11 + 12 unequal charges on the sphere S² with the Coulomb repulsion 1/r

23 classical particles lie on the unit sphere in ℝ³: 11 of kind A with charge q = 1 and 12 of kind B with charge q = 4. A pair at chord distance r has the energy qq′ times 1/r. Enclose the lowest total energy E₀.

Bounds are rounded outwards (lower ones down, upper ones up). Unless stated otherwise, gaps come from the printed bounds.

With t = x·y = 1 − r²/2, two unit charges have f(t) = 1/(2 − 2t)^(1/2). The zonal polynomials of S² are P₁ = t, P₂ = (3t² − 1)/2, P₃ = (5t³ − 3t)/2, P₄ = (35t⁴ − 30t² + 3)/8, … By the addition theorem, Σ_ij z_i z_j P_k(t_ij) ≥ 0 for any weights z.

First take z = q. Then any h = Σ c_k P_k ≤ f with c₁, c₂, … ≥ 0 gives E₀ ≥ [3481c₀ − 203h(1)]/2, as Σq = 59 and Σq² = 203. That is the Delsarte–Yudin problem for M = 3481/203 ≈ 17.148 equal particles. If their low multipoles vanished, a particle's partners would have Σ t^j = M⟨t^j⟩ − 1, with the uniform average ⟨t^j⟩, that is −1, 4.7159, −1, 2.4296, −1, 1.4497, … The best h of degree m touches f at the nodes t of their Gauss or Radau rule, with weights w, and proves 101.5 Σ w f. The table uses the unrounded t and w.
m | t (w) | f(t) | lower bound
1 | −0.062 (16.15) | 0.6862 | 1124
2 | −1 (3.98), 0.245 (12.16) | 0.5000, 0.8140 | 1207.1
3 | −0.613 (7.86), 0.461 (8.29) | 0.5567, 0.9631 | 1254.2
4 | −1 (1.7), −0.364 (7.92), 0.549 (6.53) | 0.5000, 0.6054, 1.053 | 1270.5
5 | −0.813 (3.96), −0.152 (6.74), 0.597 (5.44) | 0.5251, 0.6589, 1.114 | 1277.23
6 | −1 (0.57), −0.733 (4), −0.107 (6.3), 0.603 (5.27) | 0.5000, 0.5371, 0.6720, 1.123 | 1277.88

A single h touches f at the same t for all pairs, whatever their charges. Instead give pairs of the kinds a and b their own h_ab = c_ab + Σ G_k[a, b] P_k ≤ f. If the matrices G_k are positive semidefinite, each multipole term T_k = ½ Σ_ij q_i q_j G_k[a_i, a_j] P_k(t_ij) is nonnegative, and E is a constant plus Σ_pairs qq′(f − h_ab) + Σ T_k. A certificate of degree 4, checked in interval arithmetic, is
h_AA = 0.85143 + 0.6399 P₁ + 0.4293 P₂ + 0.2786 P₃ + 0.1376 P₄
h_AB = 0.84954 + 0.591 P₁ + 0.363 P₂ + 0.196 P₃ + 0.0743 P₄
h_BB = 0.83857 + 0.5459 P₁ + 0.307 P₂ + 0.1404 P₃ + 0.0406 P₄
The G_k pass an exact positivity test, with determinants 4.0×10⁻⁵, 2.6×10⁻⁵, 0.00070, 6.6×10⁻⁵. The constant is qq′c_ab for each pair, less ½q² Σ_k G_k[a, a] for each particle:
E₀ ≥ 55 × 0.85143 + 528 × 0.84954 + 1056 × 0.83857 − 5.5 × 1.4854 − 96 × 1.0339 = 1273.49159.

Semidefinite programs give the best certificates. The middle columns are the dual optimum's nearest shell with at least 0.05 partners, as t (partners), and are uncertified.
degree | A around A | A around B | B around B | lower bound | seconds
1 | 0.024 (10) | −0.028 (11) | −0.083 (11) | 1125 | 0.05
2 | 0.365 (8.46) | 0.293 (8.02) | 0.213 (8.38) | 1207.9 | 0.07
4 | 0.72 (6.22) | 0.616 (3.6) | 0.494 (4.89) | 1273.5 | 0.1
6 | 0.838 (3.2) | 0.698 (2.82) | 0.528 (4.23) | 1284.25 | 0.2
8 | 0.862 (1.28) | 0.719 (3.25) | 0.521 (3.96) | 1285.37 | 0.2
13 | 0.859 (0.27) | 0.73 (3.55) | 0.541 (3.14) | 1286.201 | 0.4
22 | 0.86 (0.29) | 0.73 (3.53) | 0.54 (3.15) | 1286.206 | 0.8

The best of 800 numerical descents (point group Cs) has its nearest pairs in these ranges (up to four in a row).
pairs | t (partners) | energy of all such pairs
A around A | 0.88 to 0.85 (0.91), 0.6 to 0.41 (1.64), 0.35 (0.36), 0.23 to 0.12 (2.55) | 45.3424
A around B | 0.76 to 0.7 (3), 0.53 (0.17), 0.32 to 0.27 (0.83), 0.15 (0.17) | 446.8771
B around B | 0.58 to 0.5 (3.17), 0.43 (0.33), 0.19 to 0.16 (0.67), 0.09 to 0.05 (1.33) | 794.4690
So 1286.206 ≤ E₀ ≤ 1286.689. Relative to the correlation energy (the 352.3 saved over random positions), the gap is 2.5% with a single h of degree 6, and with matrices 46% at degree 1, 22% at 2, 3.7% at 4, 0.69% at 6, 0.37% at 8, 0.14% at 13 and 0.14% at 22.

From unrounded values, the last gap comes from f − h on AB pairs (18%), f − h on BB pairs (15%), T₇ (13%), T₁₁ (6%) and other terms, each no larger (48% in all). In the degree-22 certificate, the top eigenvectors of G₁, G₂, …, times the charges, weight a B 3.51, 3.07, 2.53, 1.94, 1.28, 0.62, −0.06, −0.74 times as much as an A, against the charge ratio 4.